14 strictly correlated electrons in a dome-shaped dot with a Gaussian core

In the continuous plane, 14 electrons have a density ρ that is the sum of a part ∝ exp(−r²), holding 8, and a part ∝ (1 − r²/16) for r < 4, holding 6. Pairs at distance d repel with w = 1/d. V is the least mean repulsion of any plan, a joint distribution of the 14 positions with density ρ.

Bounds on V are rounded outwards (lower ones down, upper ones up), and percentages come from the printed numbers unless stated otherwise.

A first bound uses only ∫r²ρ = 8·1 + 6·(16/3) = 40. As Σ_{i<j} d² = 14Σ|r_i|² − |Σr_i|², the mean d² of the 91 pairs is at most (2/13)·40 ≈ 6.15, and since w is falling and convex in d², V is at least 91 times w at that d²: V ≥ 36.6.

Upper bounds. The mean number N(r) within r is 1, 2, … at r = 0.347, 0.506, 0.641, 0.768, 0.896, 1.03, 1.18, 1.35, 1.56, 1.84, 2.19, 2.60, 3.08. Cut ρ into 2800 thin annuli of equal weight, deal them into 200 equally likely configurations, optimize each one's angles and rotate it at random. Placing electrons at N(r) = t, 1 + t, 2 + t, … for 0 < t < 1 gives V ≤ 55.237, the zigzag t, 2 − t, 2 + t, 4 − t, 4 + t, … gives 55.119, and annealing the deal gives 55.064 (12 s).

Lower bounds. Suppose w ≥ g = u(r) + u(r′) + Σ_{l≤L} K_l(r, r′) cos lθ at all radii and mutual angles θ, where each kernel K_l is positive semidefinite. Summed over all pairs and self-pairs, its term is a sum of squared multipole moments, which average at least those of ρ (zero for l > 0). So V ≥ 13∫ρu + ½∬ρρK₀ − ½Σ∫ρK_l(r, r). A semidefinite program finds g in 20 radial splines, and interval arithmetic checks it everywhere, lowering it slightly where needed. Gaps to the best plan are relative to its repulsion:
L | unknowns | V ≥ | gap | time | g at r = r′ = 1.2
0 | 210 | 40.286 | 27% | 6 s | 0.417
1 | 420 | 50.370 | 8.5% | 8 s | 0.585 + 0.237 cos θ
2 | 630 | 53.570 | 2.7% | 8 s | 0.680 + 0.369 cos θ + 0.105 cos 2θ
3 | 840 | 54.647 | 0.76% | 9 s | 0.740 + 0.459 cos θ + 0.173 cos 2θ + 0.050 cos 3θ
4 | 1050 | 54.943 | 0.22% | 10 s | 0.775 + 0.514 cos θ + 0.215 cos 2θ + 0.081 cos 3θ + 0.022 cos 4θ
6 | 1470 | 55.000 | 0.12% | 15 s | 0.792 + 0.542 cos θ + 0.237 cos 2θ + 0.099 cos 3θ + 0.034 cos 4θ + 0.008 cos 5θ
8 | 1890 | 55.003 | 0.11% | 24 s | 0.792 + 0.542 cos θ + 0.237 cos 2θ + 0.099 cos 3θ + 0.034 cos 4θ + 0.008 cos 5θ
Terms of g under 0.0005 in size are left out.

So 55.003 ≤ V ≤ 55.064. What follows is uncertified. In the best plan, multipole fluctuations account for 7% of the unrounded gap (l = 0), 15% (l = 1) and 7% (l = 2). The rest is any other l, w − g on the plan's pairs, and discretization.

The bound's derivative approximates the Kantorovich potential v = δV/δρ; a trap −v would balance the repulsion. The last three columns are averages over the best plan, for an electron at r and for the count within r:
r | N(r) | ρ | v − v(3.6) | r² × outward force | distance to nearest neighbour | count's variance
0.15 | 0.19 | 2.7 | 9.50 | 0.04 | 0.66 | 0.2
0.27 | 0.62 | 2.6 | 9.26 | 0.19 | 0.66 | 0.2
0.51 | 2.03 | 2.2 | 8.43 | 1.11 | 0.65 | 0.5
0.7 | 3.46 | 1.8 | 7.58 | 2.34 | 0.69 | 0.3
0.88 | 4.88 | 1.4 | 6.70 | 3.74 | 0.73 | 0.5
1.1 | 6.49 | 0.98 | 5.67 | 5.44 | 0.82 | 0.3
1.3 | 7.72 | 0.68 | 4.81 | 6.80 | 0.91 | 0.5
1.6 | 9.15 | 0.40 | 3.71 | 8.49 | 1.0 | 0.2
2 | 10.48 | 0.23 | 2.54 | 10.16 | 1.3 | 0.3
2.6 | 11.99 | 0.14 | 1.29 | 11.50 | 1.7 | 0.4
3.3 | 13.39 | 0.076 | 0.319 | 12.37 | 2.2 | 0.5
3.6 | 13.78 | 0.045 | 0 | 12.62 | 2.4 | 0.2

How closely the rounded series for g follow w at r = r′ = 1.2 (rounded and not yet lowered, they can slightly exceed it):
θ | w | L = 1 | L = 2 | L = 4 | L = 8
15° | 3.192 | 0.814 | 1.127 | 1.526 | 1.610
30° | 1.610 | 0.790 | 1.052 | 1.317 | 1.356
45° | 1.089 | 0.753 | 0.941 | 1.059 | 1.066
60° | 0.833 | 0.704 | 0.812 | 0.833 | 0.833
75° | 0.684 | 0.646 | 0.685 | 0.676 | 0.682
90° | 0.589 | 0.585 | 0.575 | 0.582 | 0.589
105° | 0.525 | 0.524 | 0.494 | 0.524 | 0.526
120° | 0.481 | 0.467 | 0.443 | 0.481 | 0.481
150° | 0.431 | 0.380 | 0.413 | 0.426 | 0.431
180° | 0.417 | 0.348 | 0.416 | 0.417 | 0.414

Each program's dual is a relaxed pair distribution. In any plan 14 + 2⟨Σ_{i<j} cos lθ⟩ is a mean square, but these distributions need to keep it nonnegative only for l ≤ L:
l | L = 1 | L = 2 | L = 4 | L = 8 | plan
1 | 0.1 | 0.3 | 0.1 | 0.1 | 0.04
2 | −159 | 0.3 | 1.5 | 1.5 | 1.7
3 | 50 | −143 | 1.0 | 1.9 | 1.2
4 | 168 | 66 | 5 | 2.4 | 4
5 | −40 | 21 | −73 | 12 | 12
6 | −113 | 129 | 78 | 19 | 24